Weighted clusters for the spin-1/2 Heisenberg model on a modulated body-centred cubic lattice, J = (0.4, −0.5, 1, 0.6)

Spins 1/2 sit on an infinite body-centred cubic lattice with a periodic pattern of couplings. Its 3D cell has four sites (A1, A2, B, C), and B(−1,0,0) is B shifted by (−1,0,0) cells. Each cell's 16 bonds form four symmetry classes:
class 1, J₁ = 0.4: A1–B, A1–B(−1,0,0), A2–B(0,0,1), A2–B(−1,0,1) (making one-dimensional strands)
class 2, J₂ = −0.5: A1–A2, A1–A2(−1,0,0), A1–A2(0,1,0), A1–A2(−1,1,0) (making sheets)
class 3, J₃ = 1: B–C, B–C(1,0,0), B–C(0,1,0), B–C(1,1,0) (making sheets)
class 4, J₄ = 0.6: A1–C(0,1,1), A1–C(−1,1,1), A2–C, A2–C(1,0,0) (making one-dimensional strands)
H = Σ J Sᵢ·Sⱼ counts each bond once, with ħ = 1. Bound the ground-state energy per site, e.

Bounds are rounded outwards (lower ones down, upper ones up). Gaps and percentages come from the printed numbers.

Let c₁, c₂, c₃, c₄ be the means of ⟨S·S⟩ over each class. Then e = 0.4 c₁ − 0.5 c₂ + c₃ + 0.6 c₄. Adding angular momenta shows −c₂ ≥ −1/4 on a bond, 4c₁ + 4c₃ ≥ −5/2 on an eight-arm star and 4c₃ + 4c₄ ≥ −5/2 on an eight-arm star. Multiplying by 0.5, 0.1 and 0.15 and summing gives e ≥ −0.7500.

Any state bounds e from above. These repeat a unit along the given cell vectors, perhaps with commuting or disjoint gates on top, so that interval arithmetic can evaluate them on the infinite lattice.
optimized unit | repeated by | e ≤
eight unentangled spins | (1,0,0) (1,−1,−2) (0,1,0) | −0.4645
eight spins with 32 commuting gates exp(−iθSᶻSᶻ), one a bond, in local axes | (1,0,0) (1,−1,−2) (0,1,0) | −0.5402
two 12-site clusters | (2,−1,0) (1,1,0) (1,−1,−2) | −0.5113
one 16-site cluster joined by four 4-site gates | (1,1,0) (1,−1,0) (1,−1,−2) | −0.5392

For Anderson's cluster bound, spread one cell's total couplings, 1.6 for c₁, −2 for c₂, 4 for c₃ and 2.4 for c₄, over the matching terms in a cluster, to make an operator W. Averaged over its symmetry copies, ⟨W⟩ = 4e in the ground state, so e ≥ λ/4 for its lowest eigenvalue λ. The weights can be tuned, and other terms added with weights that cancel over equivalent places, since neither changes that average. These are six of 50 clusters tried with tuned weights, each the best trade-off of bound and simplicity in its size range, except V, picked as a weaker contrast:
I, a square with two of its 20 neighbours: A1, A2, C, A2(−1,0,0), B, B(−1,0,0)
II, a class-3 bond with six of its 14 neighbours: B, C, B(−1,0,0), C(1,0,0), A1, A2(0,0,−1), A2, A1(1,−1,−1)
III, a class-3 bond with nine of its 14 neighbours: B, C, B(−1,0,0), C(1,0,0), A1, A2(0,0,−1), A2, A1(1,−1,−1), B(−1,−1,0), A2(−1,0,0), A1(0,−1,−1)
IV, C with its eight neighbours and four further sites: C, A2, A2(−1,0,0), A1(0,−1,−1), A1(1,−1,−1), B, B(−1,0,0), B(0,−1,0), B(−1,−1,0), A1, A1(0,−1,0), A2(0,0,−1), A2(0,−1,−1)
V, B with its eight neighbours and four further sites: B, A1, A1(1,0,0), A2(0,0,−1), A2(1,0,−1), C, C(1,0,0), C(0,1,0), C(1,1,0), A2, A2(0,1,0), A1(1,0,−1), A1(1,−1,−1)
VI, C with its eight neighbours and seven further sites: C, B(−1,−1,0), A2(−1,0,0), A1(0,−1,−1), B(−1,0,0), C(−1,0,0), B(0,−1,0), B, A2, A1(1,−1,−1), A1(0,−1,0), A2(0,−1,−1), C(1,0,0), A1, A2(0,0,−1), C(0,1,0)

The table has certified lower bounds on e, with the number of free weights in brackets. The gap is from a row's best bound to the best trial state's energy, relative to that energy's magnitude, 0.5402.
cluster | sites | bonds by class | equal weights | tuned weights | added pair terms | added four-site terms | gap | seconds
I | 6 | 2+2+2+2 | −0.7719 | none free | none free | none free | 43% | <0.1
II | 8 | 4+2+3+4 | −0.7403 | −0.7049 (4) | none free | −0.7042 (10) | 30% | 0.1
III | 11 | 4+4+4+6 | −0.6960 | −0.6525 (7) | −0.6430 (14) | −0.6413 (151) | 19% | 36
IV | 13 | 8+8+4+4 | −0.6106 | none free | none free | none free | 13% | 0.2
V | 13 | 4+8+4+8 | −0.6654 | none free | none free | none free | 23% | 0.2
VI | 16 | 8+8+10+8 | −0.6427 | −0.6019 (7) | −0.5996 (17) | not run | 11% | 24
On VI, tuned weights close 40% of the gap from −0.6427 and added pair terms 2.2%. The 11 sites of III beat the 13 of V by 0.0241.

Number the sites of VI from 1 to 16. Each row's terms share its weight evenly.
for | terms | equal weight | mean in a ground state of that W | tuned weight
c₁ | 2–11, 2–12, 7–11, 7–12 | 0.8 | −0.196 | 0.7
c₁ | 5–14, 5–15, 8–14, 8–15 | 0.8 | −0.124 | 0.9
c₂ | 3–11, 4–12, 9–11, 10–12 | −1 | 0.141 | −0.9
c₂ | 3–14, 4–15, 9–14, 10–15 | −1 | 0.174 | −1.1
c₃ | 1–2, 1–7 | 0.8 | −0.293 | 1.7
c₃ | 1–5, 1–8 | 0.8 | −0.261 | 1.8
c₃ | 2–6, 7–13 | 0.8 | −0.391 | 0.1
c₃ | 5–6, 8–13 | 0.8 | −0.324 | 0.2
c₃ | 5–16, 8–16 | 0.8 | −0.446 | 0.2
c₄ | 1–3, 1–4, 1–9, 1–10 | 1.2 | −0.244 | 2.3
c₄ | 3–6, 4–6, 9–13, 10–13 | 1.2 | −0.279 | 0.1
Equal weights let c₃ be −0.446 on 5–16 but −0.261 on the equivalent 1–5. Tuning gives these two terms the weights 0.10 and 0.90, and both means become −0.314 in a mixture of the tuned W's lowest states. For total Sᶻ = 1, 2, 3, 4, 5, W's lowest levels are −2.4080, −2.4080, −2.4080, −2.3759, −2.2712, and no other sector goes below the least of them. With these rounded weights, interval Cholesky factorization proves W ≥ −2.4081, so e ≥ −0.6021. The table's −0.6019 comes from a separate certificate, with the weights tuned to seven decimals.

That optimum still tells apart operators that the lattice makes equivalent. Added terms equalize the set below, the best of up to four tried, using two of the ten further free weights.
added terms | mean beforehand | weight
S·S on 1–11, 1–12 | 0.055 | −0.11
S·S on 1–14, 1–15 | 0.057 | 0
S·S on 14–16, 15–16 | 0.168 | 0.11
The eleven earlier weights are now 0.65, 0.95, −0.97, −1.03, 1.58, 1.77, 0.13, 0.25, 0.27, 2.25, 0.15. With this rounding, W ≥ −2.4005, so e ≥ −0.6002, a gain of 0.0019. The table's −0.5996 comes from a separate certificate, with all 17 free weights tuned to seven decimals.

The best lower bound is the table's entry for VI with added pair terms, whose certificate isn't printed. So −0.5996 ≤ e ≤ −0.5402, which is 0.0757 to 0.1351 below the unentangled state's −0.4645. Diagonalizing 20 sites with periods (2,−1,0) (1,1,−1) (0,1,1) gives an uncertified −0.5271, which the upper bound rules out for the infinite lattice.
uncertified mean | optimum of cluster VI | best trial state | difference × coefficient in e
c₁ | −0.2279 | −0.1009 | 0.0508
c₂ | 0.1421 | 0.1468 | −0.0024
c₃ | −0.3121 | −0.2865 | 0.0256
c₄ | −0.2087 | −0.2333 | −0.0148
The last column adds up to 0.0592, which differs from cluster VI's gap of 0.0594 owing to rounding.

Reusing cluster IV, without added terms, at other values of J₄ gives these bounds, beside its uncertified means:
J₄ | e ≥ | c₁ | c₂ | c₃ | c₄
0 | −0.6300 | −0.36 | 0.24 | −0.37 | 0.17
0.2 | −0.6010 | −0.37 | 0.22 | −0.37 | 0.11
0.4 | −0.5893 | −0.37 | 0.17 | −0.35 | −0.01
0.8 | −0.6549 | −0.24 | 0.12 | −0.30 | −0.25
1 | −0.7087 | −0.24 | 0.10 | −0.27 | −0.29
1.4 | −0.8322 | −0.24 | 0.09 | −0.24 | −0.33
Used as a trial state at another J₄, the original ground state has energy e + (c₄)(J₄ − 0.6), which can't be below that row's bound. Since e ≤ −0.5402, J₄ = 1.4 gives c₄ ≥ (−0.8322 + 0.5402)/0.8 ≥ −0.365 and J₄ = 0 gives c₄ ≤ (−0.6300 + 0.5402)/(−0.6) ≤ 0.150.